Casimir inequalities for a spin-(1, 3/2, ½, ½, ½) Heisenberg strip with five sites, two triangles and two hexagons per cell

Each cell n ∈ ℤ has spins aₙ, bₙ, cₙ, dₙ and fₙ of lengths 1, 3/2, ½, ½ and ½ (ħ = 1), and

H = Σₙ [aₙ·bₙ + aₙ·cₙ + aₙ·dₙ + cₙ·aₙ₊₁ + dₙ·aₙ₊₁ + bₙ·fₙ + fₙ·bₙ₊₁ + cₙ·dₙ].

Bound the ground-state energy per cell, e, in exact rationals by adding angular momenta.

Bounds and percentage ranges are rounded outwards (lower ends down, upper ends up), but a fraction's decimal after ≈ is rounded to the nearest. The gap and percentages come from the printed bounds.

Averaged over n, let x = ⟨aₙ·bₙ⟩, y = ⟨aₙ·cₙ + aₙ·dₙ + cₙ·aₙ₊₁ + dₙ·aₙ₊₁⟩/4, z = ⟨bₙ·fₙ + fₙ·bₙ₊₁⟩/2 and u = ⟨cₙ·dₙ⟩, so that e = x + 4y + 2z + u. A block here is two groups of spins, with one coupling inside each and one between them. The pairs in a group of total length A add up to [A(A + 1) − Σs(s + 1)]/2, and groups of lengths A ≥ B have a scalar product in [−B(A + 1), AB]. A block's lowest level, averaged over its images under the lattice's symmetries, is a linear inequality on the means, and a linear program combines these.

Single bonds give x ≥ −5/2, y ≥ −1, z ≥ −5/4 and u ≥ −3/4, so e ≥ −5/2 − 4 − 5/2 − 3/4 = −39/4 = −9.75.

Blocks of three spins:
- a₁·(b₁ + c₁) ≥ −1×(2 + 1), so x + y ≥ −3 (the last optimum had −7/2).
- c₁·(a₁ + a₂) ≥ −½×(2 + 1), so y ≥ −3/4 (was −1).
- With c₁ + d₁ of length 0 or 1, a₁·(c₁ + d₁) + 2 c₁·d₁ is at least 0 − 3/2 = −3/2 or −2 + 1/2 = −3/2, so y + u ≥ −3/4 (was −7/4).
- f₁·(b₁ + b₂) ≥ −½×(3 + 1), so z ≥ −1 (was −5/4).
Then e = (x + y) + 2y + (y + u) + 2z ≥ −3 − 3/2 − 3/4 − 2 = −29/4 = −7.25. An optimal point is x = −9/4, y = −3/4, z = −1, u = 0.

Blocks of four spins:
- a₁·(b₁ + c₁ + d₁) ≥ −1×(5/2 + 1), so x + 2y ≥ −7/2 (was −15/4).
- With c₁ + d₁ of length 0 or 1, (a₁ + a₂)·(c₁ + d₁) + 3 c₁·d₁ is at least 0 − 9/4 = −9/4 or −3 + 3/4 = −9/4, so 4y + 3u ≥ −9/4 (was −3).
Then e = (x + 2y) + (2/3)y + (1/3)(4y + 3u) + 2z ≥ −7/2 − 1/2 − 3/4 − 2 = −27/4 = −6.75. An optimal point is x = −2, y = −3/4, z = −1, u = 1/4.

Blocks of five spins:
- a₂·(c₁ + d₁ + b₂ + c₂) ≥ −1×(3 + 1), so x + 3y ≥ −4 (was −17/4).
Then e = (1/3)(x + 2y) + (2/3)(x + 3y) + (1/3)(4y + 3u) + 2z ≥ −7/6 − 8/3 − 3/4 − 2 = −79/12 ≈ −6.5833. An optimal point is x = −5/2, y = −1/2, z = −1, u = −1/12. Such blocks of six gain nothing in x, y, z and u alone.

Bring in the uncoupled p = ⟨bₙ·cₙ + bₙ·dₙ + cₙ·bₙ₊₁ + dₙ·bₙ₊₁⟩/4, which must cancel in the end:
- a₂·(c₁ + d₁ + b₂ + c₂ + d₂) ≥ −1×(7/2 + 1), so x + 4y ≥ −9/2.
- With b₁ + c₁ + d₁ of length ½, 3/2 or 5/2, 5 a₁·(b₁ + c₁ + d₁) + 2 (b₁·c₁ + b₁·d₁ + c₁·d₁) is at least −5 − 9/2 = −19/2, −25/2 − 3/2 = −14 or −35/2 + 7/2 = −14, so 5x + 10y + 2u + 4p ≥ −14.
- With c₁ + d₁ of length 0 or 1, −2 b₁·(c₁ + d₁) + 3 c₁·d₁ is at least 0 − 9/4 = −9/4 or −3 + 3/4 = −9/4, so 3u − 4p ≥ −9/4.
Then e = (3/5)(x + 4y) + (2/25)(5x + 10y + 2u + 4p) + (1/5)(4y + 3u) + 2z + (2/25)(3u − 4p) ≥ −27/10 − 28/25 − 9/20 − 2 − 9/50 = −129/20 = −6.45. An optimal point is x = −21/10, y = −3/5, z = −1, u = 1/20, p = 3/5.

Bring in the uncoupled q = ⟨cₙ·dₙ₊₁ + dₙ·cₙ₊₁⟩/2 and r = ⟨cₙ·cₙ₊₁ + dₙ·dₙ₊₁⟩/2, which must cancel in the end:
- With c₁ + d₁ + b₂ + c₂ + d₂ of length ½, 3/2, 5/2 or 7/2, 7 a₂·(c₁ + d₁ + b₂ + c₂ + d₂) + 2 (c₁·d₁ + c₁·b₂ + c₁·c₂ + c₁·d₂ + d₁·b₂ + d₁·c₂ + d₁·d₂ + b₂·c₂ + b₂·d₂ + c₂·d₂) is at least −7 − 6 = −13, −35/2 − 3 = −41/2, −49/2 + 2 = −45/2 or −63/2 + 9 = −45/2, so 7x + 28y + 4u + 8p + 4q + 4r ≥ −45/2.
- With c₁ + d₁ of length 0 or 1, −2 c₂·(c₁ + d₁) + c₁·d₁ is at least 0 − 3/4 = −3/4 or −1 + 1/4 = −3/4, so u − 2q − 2r ≥ −3/4.
Then e = (5/12)(x + 4y) + (1/12)(7x + 28y + 4u + 8p + 4q + 4r) + 2z + (1/6)(3u − 4p) + (1/6)(u − 2q − 2r) ≥ −15/8 − 15/8 − 2 − 3/8 − 1/8 = −25/4 = −6.25. An optimal point is x = −3/2, y = −3/4, z = −1, u = 1/4, p = 3/4, q = 1/4, r = 1/4.

All two-group blocks of up to six among seven consecutive spins (ordered a₁, b₁, c₁, d₁, f₁, a₂, …), with 16 unknowns, stay at −25/4. The uncoupled p, q and r were picked with hindsight, by trying subsets of the means in this program's certificate.

From above, take products of blocks in which two groups at full length are coupled to their least total spin. The projection theorem gives the moments, and a bond between blocks has their product. Periods of 1 and 2 cells were searched.
- Single spins, repeated every cell: point a₁, f₁ up and b₁, c₁, d₁ down. Then x = −3/2, y = −1/2, z = −3/4 and u = 1/4, so e ≤ −19/4 = −4.75.
- Pairs: nothing lower was found.
- Up to five spins, repeated every cell: couple d₁ + b₂ + c₂ (spin 5/2) with a₂ to total spin 3/2, pointing up, so that, for example, ⟨a₂·b₂⟩ = −21/10, ⟨d₁·a₂⟩ = −7/10, ⟨bᶻ₂⟩ = 63/50, ⟨dᶻ₁⟩ = 21/50 and ⟨aᶻ₂⟩ = −3/5; point f₁ down. Then x = −21/10, y = (−2×7/10 − 2×63/250)/4 = −119/250, z = −63/100 and u = 441/2500, so e ≤ −12719/2500 = −5.0876.

Numerically, locally translation-invariant density matrices on 9 spins certify e ≥ −6.155 (3 s for the best cluster tried), and a matrix-product state of bond dimension 32 certifies e ≤ −6.009 (0.8 s). The gap between the rational bounds −25/4 and −12719/2500 is 1.16, about 19% of |e| ≈ 6.009. By the numerical bounds, the rational lower bound's own error is 8 to 21% of that gap.

The matrix-product state has x = −1.8906, y = −0.6154, z = −0.9535, u = 0.2500, p = 0.6814, q = 0.2233 and r = 0.2233 (uncertified). Its excess over −25/4, which includes its own error, is the sum of each inequality's slack times its multiplier:

inequality | slack | multiplier | product
x + 4y ≥ −9/2 | 0.1478 | 5/12 | 0.0616
7x + 28y + 4u + 8p + 4q + 4r ≥ −45/2 | 0.2722 | 1/12 | 0.0227
z ≥ −1 | 0.0465 | 2 | 0.0930
3u − 4p ≥ −9/4 | 0.2744 | 1/6 | 0.0457
u − 2q − 2r ≥ −3/4 | 0.1068 | 1/6 | 0.0178

These products, from the rounded means, add up to 0.2408.

With coupling J on the u bonds, e = x + 4y + 2z + Ju. Leaving out the uncoupled pairs, the inequalities above give:

J | optimal x, y, z, u | e ≥
0 to 3 | −5/2, −1/2, −1, −1/12 | −13/2 − (1/12)J
3 to 4 | −5/2, 0, −1, −3/4 | −9/2 − (3/4)J